Effective mass along ∇x from the ground state's density, in a base-centred monoclinic lattice with space group C2

In the infinite continuum, H = −∇² + (∇²√ρ)/√ρ has ground state √ρ, where

ρ = 1 + 0.25 C₁ + 0.15 C₂ + 0.5 C₃
C₁ = cos x cos y
C₂ = cos z
C₃ = sin 2y

The coordinates are the phases of the reciprocal basis vectors, in which ∇² = ∂x² + 0.5∂x∂z + 0.75∂y² + 2∂z². For small k along ∇x the lowest band is φ|k|². Bound φ = m/m*, which is also a mean-field condensate's superfluid fraction at this density.

Bounds are rounded outwards (lower ones down, upper ones up). Percentages come from the printed numbers.

For periodic u, the state √ρ exp(iκ(x + u)) has energy κ²J, where J = ⟨ρ|∇(x + u)|²⟩ is a mean over the cell. The best u is exact to order κ², so φ = min J. Subdividing the cell proves 0.16 ≤ ρ ≤ 1.84, so φ ≥ 0.16. By Cauchy–Schwarz, any conserved current also gives a lower bound. A uniform one gives φ ≥ 1/⟨1/ρ⟩ ≥ 0.81. At fixed x, ρ averages to 1, so no u(x) improves on φ ≤ 1.

Any u has a residual r = ∇·ρ∇(x + u), and correcting it would lower J by exactly ⟨r (−∇·ρ∇)⁻¹ r⟩. Replacing ρ there by its extremes puts the minimum between J − R/0.16 and J − R/1.84, where R = ⟨r (−∇²)⁻¹ r⟩. These ten waves are needed, with −∇²f = tf:

wave | t | mean square
f₁ = sin x cos y | 1.75 | 1/4
f₂ = sin z | 2 | 1/2
f₃ = sin x sin y | 1.75 | 1/4
f₄ = sin(x − z) cos y | 3.25 | 1/4
f₅ = sin 2x | 4 | 1/2
f₆ = sin(x + z) cos y | 4.25 | 1/4
f₇ = sin 2y sin z | 5 | 1/4
f₈ = sin 2x cos 2y | 7 | 1/4
f₉ = sin x sin 3y | 7.75 | 1/4
f₁₀ = sin 2z | 8 | 1/2

∇x·∇C₁ = −f₁, ∇x·∇C₂ = −0.25 f₂ and ∇x·∇C₃ = 0. So u = 0 has r = −0.25 f₁ − 0.0375 f₂ and R = 0.25²×(1/4)/1.75 + 0.0375²×(1/2)/2 ≈ 0.0092801, giving 0.941 ≤ φ ≤ 0.995. Next vary u in f₁ and f₂.

−∇·(C₁∇f₁) = (1/2) f₅ + (7/8) f₈
−∇·(C₂∇f₁) = (3/4) f₄ + f₆
−∇·(C₃∇f₁) = (1/8) f₃ + (13/8) f₉
−∇·(C₁∇f₂) = −(7/8) f₄ + (9/8) f₆
−∇·(C₂∇f₂) = 2 f₁₀
−∇·(C₃∇f₂) = 2 f₇

With coefficients c₁ and c₂, J = 1 + 0.125 c₁ + 0.0375 c₂ + 0.4375 c₁² + c₂². Near its minimum, u = −0.14 f₁ − 0.02 f₂ has J ≈ 0.99073 and
r = −0.005 f₁ + 0.0025 f₂ + 0.00875 f₃ + 0.011375 f₄ + 0.0175 f₅ + 0.026625 f₆ + 0.02 f₇ + 0.030625 f₈ + 0.11375 f₉ + 0.006 f₁₀.
Then R ≈ 0.000579 (its largest parts being 72% from f₉, 7.2% from f₆ and 6.6% from f₅), so 0.9871 ≤ φ ≤ 0.9905. The best u has the symmetry of ∇x·∇ρ, and all such waves up to a cutoff give:

symmetrized waves in u | J ≤ | φ ≥ | φ ≤ | width/(1 − φ) | time
3 with t ≤ 2 | 0.9908 | 0.9870 | 0.9904 | 34% | 10 ms
8 with t ≤ 4.25 | 0.9907 | 0.9874 | 0.9904 | 30% | 0.8 ms
19 with t ≤ 8 | 0.99007 | 0.98968 | 0.99004 | 3.6% | 0.8 ms
43 with t ≤ 14 | 0.99005 | 0.98976 | 0.99003 | 2.7% | 1 ms
95 with t ≤ 22.25 | 0.989994 | 0.989961 | 0.989992 | 0.31% | 7 ms
213 with t ≤ 39.25 | 0.9899879 | 0.9899814 | 0.9899873 | 0.059% | 9 ms
471 with t ≤ 67 | 0.98998646 | 0.98998579 | 0.98998640 | 0.0061% | 25 ms

So 1.01011488 ≤ m*/m ≤ 1.01011551. Second order in ρ − 1 gives 1 − 0.0092801, which is provably too high, by about 7.3% of 1 − φ. Along ∇y, φ lies in [0.8535, 0.8537], so that direction is heavier. Along ∇z, φ lies in [0.9875, 0.9876], so that direction is heavier.

Changing the modulation gives:

ρ | second order | certified φ
1 + 0.125 C₁ + 0.075 C₂ + 0.25 C₃ | 0.9977 | [0.9976, 0.9977]
1 + 0.15 C₂ + 0.5 C₃ | 0.9996 | [0.9996, 0.9997]
1 + 0.25 C₁ + 0.5 C₃ | 0.9911 | [0.9904, 0.9905]
1 + 0.25 C₁ + 0.15 C₂ | 0.9907 | [0.9905, 0.9906]